The C3–C4 spin correlation in BH₂CHCHCHCH₂ from density matrices under an energy cap

C₄H₇B is the planar all-trans zigzag BH₂–CH–CH–CH–CH₂, numbered 1 to 5 in that order. Its chain bonds lie in the yz plane at ±30° to +y, with the even atoms towards +z, and all its angles are 120°. It has B1–C2 = 1.54, C2–C3 = 1.37, C3–C4 = 1.46, C4–C5 = 1.35, B–H = 1.19 and C–H = 1.09 Å. Ĥ is the Coulomb Hamiltonian of 4 π electrons (32 more are frozen) in 5 orbitals: π₁² π₂² of Hartree–Fock (RHF) in cc-pVDZ, and the 3 virtual π combinations closest to the STO-3G space. Its rounded integrals define a finite-basis problem, not the continuum one. Energies are in mEh, with totals counted from E(RHF) = −180.192 Eh. The Fock levels are π₁ −448 (34% on C4), π₂ −329 (35% on C2), π₃ 142 (38% on B1), π₄ 291 (37% on B1) and π₅ 399. Percentages are uncertified weights of orbitals on atoms and, below, of vectors in excitations i → a of the RHF determinant (only the largest are listed).

ψ is the lowest of 50 ¹A′ states (in Cs), and A is the C3–C4 spin correlation, the scalar product of the π spins on the two atoms. Operators are projected on these states. Atomic orbitals are the valence STO-3G functions, projected on the active orbitals and Löwdin-orthogonalized. Enclose ⟨A⟩ in ψ by semidefinite programs over the 190 elements of the one- and two-electron density matrices, given the electron number N, the spin S and an upper bound U on the energy. Bounds are rounded outwards. Widths are taken from the printed bounds; other table entries, intermediate steps and diagnostics use unrounded values.

On the ¹A′ states, verified factorizations give A₋ = −0.75 ≤ A ≤ A₊ = 0.25. Every state has ⟨O†O⟩ ≥ 0 for O ~ aa (D), a†a† (Q) and a†a (G), and ⟨O†O + OO†⟩ ≥ 0 for aaa (T1) and a†aa (T2). For O ~ a†a that keep its spin and spatial symmetry, the eigenstate ψ also obeys 10 Brillouin equations ⟨[Ĥ, O]⟩ = 0 (B) and, being the lowest, stability, ⟨[O†, [Ĥ, O]]⟩ ≥ 0 (St). So ⟨A⟩ lies between the extremes of A over all density matrices that pass these tests and have ⟨Ĥ⟩ ≤ U; no gap is needed. With U = −48.86, from full CI, verified dual solutions give these intervals, whose widths are in units of 0.0258, the distance from RHF's −0.0425 to the uncertified true −0.0683:
conditions | largest block | seconds | energy ≥ | ⟨A⟩ | width
D and occupations ≤ 2 | 15 | 0.21 | −477 | [−1.19, 0.35] | 60
DQ | 15 | 0.24 | −68 | [−0.44, 0.04] | 19
DQG | 25 | 0.49 | −50.3 | [−0.116, −0.042] | 2.9
DQG + B | 25 | 0.52 | −50.3 | [−0.113, −0.044] | 2.7
DQG + T1 + T2 | 125 | 5.1 | −48.863 | [−0.0701, −0.0665] | 0.14
DQG + T1 + T2 + B | 125 | 4.9 | −48.863 | [−0.0700, −0.0666] | 0.13

B removes 6.8% of the DQG width. It cannot raise the energy bound, since the relaxed set is closed under orbital rotations. T1 and T2 take the distance from that bound to U from 1.44 to 0.003, for which a square-root law predicts a width of 0.074×√(0.003/1.44) ≈ 0.0034; it is 0.0036. Keeping occupations between 0 and 2, DQG + B gives [−0.18, 0.01] without D, [−0.118, −0.041] without Q and [−0.42, 0.04] without G.

On states of this N and S, with the squares O†O sorted by O's spin, the DQG certificates read, with rounded multipliers, A + 0.116 ⪰ 0.0141(U − Ĥ) + squares, whose mean in ψ includes 33% from singlet G, 26% from triplet G and 25% from singlet D; and −0.042 − A ⪰ 0.0147(U − Ĥ) + squares, whose mean in ψ includes 54% from triplet G, 18% from singlet G and 16% from triplet D. DQG's extreme one-electron density matrices (uncertified) differ most in:
element | at the minimum | in ψ | at the maximum
π₁–π₃ | 0.041 | 0.003 | −0.018
π₂–π₅ | −0.016 | 0.011 | 0.028
π₂–π₄ | −0.019 | 0.006 | 0.020
π₁–π₄ | −0.012 | 0.007 | 0.018
The minimum has |⟨[Ĥ, O]⟩| = 16 for the rotation of π₁ into π₃, and a violated doublet T2 condition, led by a†(π₁) a(π₃) a(π₂). The maximum has |⟨[Ĥ, O]⟩| = 13 for the rotation of π₁ into π₃, and a violated doublet T2 condition, led by a†(π₂) a(π₃) a(π₁).

Looser caps give these intervals, beside the extremes over genuine states under the same cap:
cap U | all ¹A′ states (uncertified) | DQG | DQG + B | DQG + B + St
none | – | [A₋, A₊] | [A₋, A₊] | [A₋, A₊]
0 (RHF) | [−0.33, 0.11] | [−0.35, 0.12] | [−0.34, 0.12] | [−0.34, 0.12]
−47.3 (CISD) | [−0.111, −0.028] | [−0.14, −0.02] | [−0.13, −0.02] | [−0.13, −0.02]
−48.86 (full CI) | [−0.0699, −0.0667] | [−0.116, −0.042] | [−0.113, −0.044] | [−0.113, −0.044]

The RHF value, −0.04252, is first excluded by DQG + B, and DQG + T1 + T2 + B proves that correlation in this space lowers ⟨A⟩ by 0.0240 to 0.0275. ⟨A⟩ is negative, as DQG is the first to prove.